Lowest level of a polyomino of 16 squares with free, attractive and hard walls

· · A B · ·
· · C D · ·
· · E F G H
I J K L M ·
· N O P · ·

In the union of these 16 unit squares, a particle has the energy ∫|∇ψ|² + ∮αψ², so that ∂ψ/∂n + αψ = 0 on the boundary. Here α = ∞ (hard, ψ = 0) along the right of M; α = −0.5 along the bottom of M and the right of H; and α = 0 (free, or Neumann) on every other wall. Bound the lowest eigenvalue λ, in the continuum, and decide its sign. Which shared edges matter most to the lower bound?

Bounds are rounded outwards (lower ones down, upper ones up). Gaps and losses come from the printed numbers.

Along a straight run of squares, the energy per unit probability is at least the lowest level of an interval with the same length and end coefficients.

direction | runs | length | α at the ends | level ≥
along x | AB, CD | 2 | 0, 0 | 0
along x | EFGH | 4 | −0.5, 0 | −0.2667
along x | IJKLM | 5 | 0, ∞ | 0.0986
along x | NOP | 3 | 0, 0 | 0
along y | ACEKO, BDFLP | 5 | 0, 0 | 0
along y | GM | 2 | −0.5, 0 | −0.3599
along y | H, I | 1 | 0, 0 | 0
along y | JN | 2 | 0, 0 | 0

No square's two runs are cheaper than G's, so slicing gives λ ≥ −0.6266.

From above, try a piecewise bilinear ψ with these corner values:

 ·  · 17 17 17  ·  ·
 ·  · 17 16 16  ·  ·
 ·  · 16 15 12  7  7
20 19 17 15 10  0  8
20 19 18 15 12  0  ·
 · 19 18 16 15  ·  ·

Summed over A to P, ∫|∇ψ|² = (4 + 6 + 12 + 60 + 16 + 106 + 484 + 214 + 6 + 16 + 40 + 106 + 736 + 6 + 40 + 52)/6 = 952/3 and ∫ψ² = (10102 + 9804 + 9222 + 7860 + 8938 + 6136 + 2128 + 1180 + 13692 + 11998 + 9526 + 6136 + 1456 + 12324 + 10120 + 7594)/36 = 32054/9. The integral of ψ² is 313/3 where α = −0.5. So λ ≤ 4773/64108 ≤ 0.07446.

Hersch's method gives each shared edge its own number p, and adds p∫ψ² over that edge to the energy on one side and −p∫ψ² on the other, which changes nothing in total. Each square then separates into intervals with these Robin coefficients at their ends (α at walls), and λ is at least the lowest square's level. The table gives each interval's two coefficients and its ground state, with rounded constants and coordinates measured within the square, and adds up the exact levels, each rounded down.

square | x ends: ground state | y ends: ground state | level ≥
A | (0, −0.01): cosh(0.100x) | (−0.04, 0): cosh(0.201(1−y)) | −0.0101 − 0.0406 = −0.0507
B | (0.01, 0): cos(0.0998(1−x)) | (−0.06, 0): cosh(0.247(1−y)) | 0.0099 − 0.0613 = −0.0514
C | (0, −0.08): cosh(0.287x) | (−0.01, 0.04): cos(0.171y + 0.058) | −0.0822 + 0.0293 = −0.0529
D | (0.08, 0): cos(0.279(1−x)) | (−0.17, 0.06): cosh(0.353(1−y) + 0.17) | 0.0779 − 0.1248 = −0.0469
E | (0, −0.11): cosh(0.338x) | (0.06, 0.01): cos(0.263y − 0.22) | −0.1142 + 0.0689 = −0.0453
F | (0.11, −0.39): cosh(0.596x + 0.19) | (0.14, 0.17): cos(0.550y − 0.25) | −0.3554 + 0.3019 = −0.0535
G | (0.39, −0.88): cosh(0.992x + 0.42) | (1.42, 0): cos(0.971(1−y)) | −0.9844 + 0.9428 = −0.0416
H | (0.88, −0.5): sinh(0.231x + 0.27) | (0, 0): 1 | −0.0533
I | (0, −0.05): cosh(0.225x) | (0, 0): 1 | −0.0509
J | (0.05, −0.09): cosh(0.212x + 0.24) | (0, 0): 1 | −0.0451
K | (0.09, −0.11): cosh(0.173x + 0.57) | (0.04, −0.06): cosh(0.150y + 0.27) | −0.0302 − 0.0226 = −0.0528
L | (0.11, −0.09): cos(0.100x − 0.83) | (0.1, −0.14): cosh(0.234y + 0.46) | 0.0100 − 0.0548 = −0.0448
M | (0.09, ∞): sin(1.63(1−x)) | (−0.5, −1.42): cosh(1.64y − 0.32) | 2.6441 − 2.6809 = −0.0368
N | (0, −0.05): cosh(0.225x) | (0, 0): 1 | −0.0509
O | (0.05, −0.06): cosh(0.114x + 0.47) | (0, −0.04): cosh(0.201y) | −0.0131 − 0.0406 = −0.0537
P | (0.06, 0): cos(0.243(1−x)) | (0, −0.1): cosh(0.322y) | 0.0588 − 0.1035 = −0.0447

Hence λ ≥ −0.0537, set by O. Subdividing tightens this. Each row below uses the optimal p on its grid for the lower bound, and Rayleigh–Ritz with piecewise biquadratic functions for the upper one. The best trial state's kinetic energy is 0.160. Graded parts grow as 1:3:5:… from both ends.

parts per side | numbers p | functions | lower | upper | gap/kinetic energy | time
1 | 21 | 84 | −0.0502 | 0.0572 | 67% | 7 ms
2 equal | 106 | 296 | −0.0165 | 0.0511 | 42% | 20 ms
4 graded | 468 | 1104 | 0.0151 | 0.0433 | 18% | 40 ms
8 graded | 1960 | 4256 | 0.0281 | 0.0395 | 7.1% | 0.2 s
16 graded | 8016 | 16704 | 0.0332 | 0.0379 | 2.9% | 0.9 s

The attraction is too weak to pull λ below zero, which row 3 above is the first to prove.

The undivided squares give −0.0502 with optimal p. Here one edge at a time is held at p = 0, a plain Neumann cut, and the others are re-optimized.

edge | size of its best p | λ ≥ | loss
G–H | 0.89 | −0.5956 | 0.5454
G–M | 1.43 | −0.1818 | 0.1316
F–G | 0.39 | −0.0710 | 0.0208
D–F | 0.17 | −0.0528 | 0.0026
F–L | 0.15 | −0.0514 | 0.0012
I–J | 0.05 | −0.0514 | 0.0012
L–P | 0.10 | −0.0510 | 0.0008
L–M | 0.09 | −0.0508 | 0.0006
K–L | 0.11 | −0.0508 | 0.0006
E–F | 0.11 | −0.0507 | 0.0005
J–K | 0.09 | −0.0507 | 0.0005
C–D | 0.08 | −0.0505 | 0.0003
B–D | 0.06 | −0.0505 | 0.0003
O–P or E–K | 0.06 | −0.0504 | 0.0002

No other edge costs more than the last row. The largest p, 1.43 at G–M, isn't the most needed: its two squares hold 6.0% of the best trial state, and those of G–H hold 18%.